Casimir bounds for a Heisenberg magnet on a graph of ten sites and twelve bonds

Site i has spin sᵢ and spin vector Sᵢ (ħ = 1). Enclose the lowest eigenvalue E₀ of
  (a) H = S₁·S₂ + S₁·S₃ + S₂·S₄ + S₃·S₅ + S₃·S₆ + S₃·S₇ + S₄·S₈ + S₄·S₉ + S₄·S₁₀ + S₅·S₆ + S₇·S₈ + S₉·S₁₀, with all spins 1/2
  (b) H = 2S₁·S₂ + 2S₁·S₃ + 2S₂·S₄ + S₃·S₅ + S₃·S₆ + 2S₃·S₇ + 2S₄·S₈ + S₄·S₉ + S₄·S₁₀ + S₅·S₆ + 2S₇·S₈ + S₉·S₁₀, with all spins 1/2
  (c) H = 2S₁·S₂ + 2S₁·S₃ + 2S₂·S₄ + 2S₃·S₅ + 2S₃·S₆ + 2S₃·S₇ + 2S₄·S₈ + 2S₄·S₉ + 2S₄·S₁₀ + S₅·S₆ + 2S₇·S₈ + S₉·S₁₀, with all spins 3/2

Bounds are rounded outwards (lower ones down, upper ones up). Percentages come from the rounded numbers as printed.

(a) Giving each term its own lowest eigenvalue, E₀ ≥ −9. Larger blocks can do better, and the addition of angular momenta solves some of them.

If the spins of two groups of sites add up to p ≥ q, the scalar product of their spin vectors is at least −q(p + 1). Allowing stars (a site with some of its neighbours), write H as the sum of the left sides in
  (1/2)S₁·(S₂ + S₃) ≥ −(1/2)·(1/2)·2 = −1/2
  (1/2)S₂·(S₁ + S₄) ≥ −1/2
  (1/2)S₃·(S₁ + S₅ + S₆ + S₇) ≥ −(1/2)·(1/2)·3 = −3/4
  (1/2)S₄·(S₂ + S₈ + S₉ + S₁₀) ≥ −3/4
  (1/2)S₅·(S₃ + S₆) ≥ −1/2
  (1/2)S₆·(S₃ + S₅) ≥ −1/2
  (1/2)S₇·(S₃ + S₈) ≥ −1/2
  (1/2)S₈·(S₄ + S₇) ≥ −1/2
  (1/2)S₉·(S₄ + S₁₀) ≥ −1/2
  (1/2)S₁₀·(S₄ + S₉) ≥ −1/2
The shared terms add up: 1/2 + 1/2 = 1 for S₁·S₂, S₁·S₃, S₂·S₄, S₃·S₅, S₃·S₆, S₃·S₇, S₄·S₈, S₄·S₉, S₄·S₁₀, S₅·S₆, S₇·S₈, S₉·S₁₀. So E₀ ≥ −11/2 = −5.5.

Over all pairs of a group with total spin S, Σ Sᵢ·Sⱼ = [S(S+1) − Σ sᵢ(sᵢ+1)]/2. Allowing fully connected groups, write H as the sum of the left sides in
  S₁·(S₂ + S₃) ≥ −(1/2)·2 = −1
  S₄·(S₂ + S₈) ≥ −1
  S₇·(S₃ + S₈) ≥ −1
  S₃·S₅ + S₃·S₆ + S₅·S₆ ≥ (3/4 − 3·(3/4))/2 = −3/4
  S₄·S₉ + S₄·S₁₀ + S₉·S₁₀ ≥ −3/4
So E₀ ≥ −9/2 = −4.5.

For an upper bound, take a + b, where a = (1,2)(3,7)(4,8)(5,6)(9,10), b = (1,3)(2,4)(5,6)(7,8)(9,10) are products of singlets (↑↓ − ↓↑)/√2. Between two of them, Sᵢ·Sⱼ is −3/4 or 3/4 times the overlap if their bonds link i to j in an odd or even number of steps, and otherwise 0. So
  ⟨a|H|a⟩ = (3/4)(−1 − 1 − 1 − 1 − 1) = −15/4
  ⟨a|b⟩ = 1/4, ⟨a|H|b⟩ = (3/16)(−1 − 1 − 1 − 1 − 1 − 1 − 1 − 1) = −3/2
  ⟨b|H|b⟩ = (3/4)(−1 − 1 − 1 − 1 − 1) = −15/4
and ⟨H⟩ = [−15/4 + 2·(−3/2) − 15/4]/[1 + 2·(1/4) + 1] = −21/5 = −4.2.

Hence −4.5 ≤ E₀ ≤ −4.2, a gap of 7.1% of the trial energy's depth below the spectrum's mean (at 0). Numerically (uncertified) E₀ ≈ −4.3028, so the lower bound has 66% of the slack.

(b) Term by term, E₀ ≥ −27/2.

Allowing stars, write H as the sum of the left sides in
  S₅·S₆ ≥ −(1/2)·(3/2) = −3/4
  S₉·S₁₀ ≥ −3/4
  S₁·(S₂ + S₃) ≥ −1
  S₂·(S₁ + S₄) ≥ −1
  S₃·(S₁ + S₅ + S₆ + S₇) ≥ −(1/2)·3 = −3/2
  S₄·(S₂ + S₈ + S₉ + S₁₀) ≥ −3/2
  S₇·(S₃ + S₈) ≥ −1
  S₈·(S₄ + S₇) ≥ −1
Here 1 + 1 = 2 for S₁·S₂, S₁·S₃, S₂·S₄, S₃·S₇, S₄·S₈, S₇·S₈. So E₀ ≥ −17/2 = −8.5.

Allowing fully connected groups, write H as the sum of the left sides in
  2S₁·(S₂ + S₃) ≥ −2·(1/2)·2 = −2
  2S₄·(S₂ + S₈) ≥ −2
  2S₇·(S₃ + S₈) ≥ −2
  S₃·S₅ + S₃·S₆ + S₅·S₆ ≥ −3/4
  S₄·S₉ + S₄·S₁₀ + S₉·S₁₀ ≥ −3/4
So E₀ ≥ −15/2 = −7.5.

For an upper bound, take a + b, where a = (1,2)(3,7)(4,8)(5,6)(9,10), b = (1,3)(2,4)(5,6)(7,8)(9,10). So
  ⟨a|H|a⟩ = (3/4)(−2 − 2 − 2 − 1 − 1) = −6
  ⟨a|b⟩ = 1/4, ⟨a|H|b⟩ = (3/16)(−2 − 2 − 2 − 2 − 2 − 1 − 2 − 1) = −21/8
  ⟨b|H|b⟩ = (3/4)(−2 − 2 − 1 − 2 − 1) = −6
and ⟨H⟩ = [−6 + 2·(−21/8) − 6]/[1 + 2·(1/4) + 1] = −69/10 = −6.9.

Hence −7.5 ≤ E₀ ≤ −6.9, a gap of 8.7% of the trial energy's depth below the spectrum's mean (at 0). Numerically E₀ ≈ −7.1056, so the lower bound has 66% of the slack.

(c) Term by term, E₀ ≥ −165/2.

Allowing stars, write H as the sum of the left sides in
  S₁·S₂ ≥ −(3/2)·(5/2) = −15/4
  S₇·S₈ ≥ −15/4
  (1/2)S₁·(S₂ + S₃) ≥ −(1/2)·(3/2)·4 = −3
  (1/2)S₂·(S₁ + S₄) ≥ −3
  (3/2)S₃·(S₁ + S₅ + S₆ + S₇) ≥ −(3/2)·(3/2)·7 = −63/4
  (3/2)S₄·(S₂ + S₈ + S₉ + S₁₀) ≥ −63/4
  (1/2)S₅·(S₃ + S₆) ≥ −3
  (1/2)S₆·(S₃ + S₅) ≥ −3
  (1/2)S₇·(S₃ + S₈) ≥ −3
  (1/2)S₈·(S₄ + S₇) ≥ −3
  (1/2)S₉·(S₄ + S₁₀) ≥ −3
  (1/2)S₁₀·(S₄ + S₉) ≥ −3
Here 1 + 1/2 + 1/2 = 2 for S₁·S₂, S₇·S₈; 1/2 + 3/2 = 2 for S₁·S₃, S₂·S₄; 3/2 + 1/2 = 2 for S₃·S₅, S₃·S₆, S₃·S₇, S₄·S₈, S₄·S₉, S₄·S₁₀; 1/2 + 1/2 = 1 for S₅·S₆, S₉·S₁₀. So E₀ ≥ −63.

Allowing fully connected groups, write H as the sum of the left sides in
  S₁·(S₂ + S₃) ≥ −(3/2)·4 = −6
  S₂·(S₁ + S₄) ≥ −6
  S₃·(S₁ + S₅ + S₆ + S₇) ≥ −(3/2)·7 = −21/2
  S₄·(S₂ + S₈ + S₉ + S₁₀) ≥ −21/2
  S₇·(S₃ + S₈) ≥ −6
  S₈·(S₄ + S₇) ≥ −6
  S₃·S₅ + S₃·S₆ + S₅·S₆ ≥ (3/4 − 3·(15/4))/2 = −21/4
  S₄·S₉ + S₄·S₁₀ + S₉·S₁₀ ≥ −21/4
Here 1 + 1 = 2 for S₁·S₂, S₁·S₃, S₂·S₄, S₃·S₅, S₃·S₆, S₃·S₇, S₄·S₈, S₄·S₉, S₄·S₁₀, S₇·S₈. So E₀ ≥ −111/2 = −55.5.

For an upper bound, take the state with
  S₅ + S₆ + S₇ (spin 9/2) and S₃ coupled to spin 3 down, with scalar product −33/4 and ⟨S₃ᶻ⟩ = 9/8, ⟨S₅ᶻ⟩ = ⟨S₆ᶻ⟩ = ⟨S₇ᶻ⟩ = −11/8
  S₈ + S₉ + S₁₀ (spin 9/2) and S₄ coupled to spin 3 up, with scalar product −33/4 and ⟨S₄ᶻ⟩ = −9/8, ⟨S₈ᶻ⟩ = ⟨S₉ᶻ⟩ = ⟨S₁₀ᶻ⟩ = 11/8
  S₁ᶻ = −3/2, S₂ᶻ = 3/2
In a group of sites at its largest spin p, Sᵢ acts as sᵢ/p times the group's spin, and an inner bond gives sᵢsⱼ. The moments follow from a rule: if spins p and q are coupled to total spin S with Sᶻ = S, the first has the mean z component [S(S+1) + p(p+1) − q(q+1)]/(2S + 2). A bond between separate factors of the state gives ⟨Sᵢᶻ⟩⟨Sⱼᶻ⟩. This gives ⟨H⟩ = 2·(−3/2)·(3/2) + 2·(−3/2)·(9/8) + 2·(3/2)·(−9/8) + 2·(−11/4) + 2·(−11/4) + 2·(−11/4) + 2·(−11/4) + 2·(−11/4) + 2·(−11/4) + 9/4 + 2·(−11/8)·(11/8) + 9/4 = −1393/32 ≤ −43.5312.

Hence −55.5 ≤ E₀ ≤ −43.5312, a gap of 27% of the trial energy's depth below the spectrum's mean (at 0).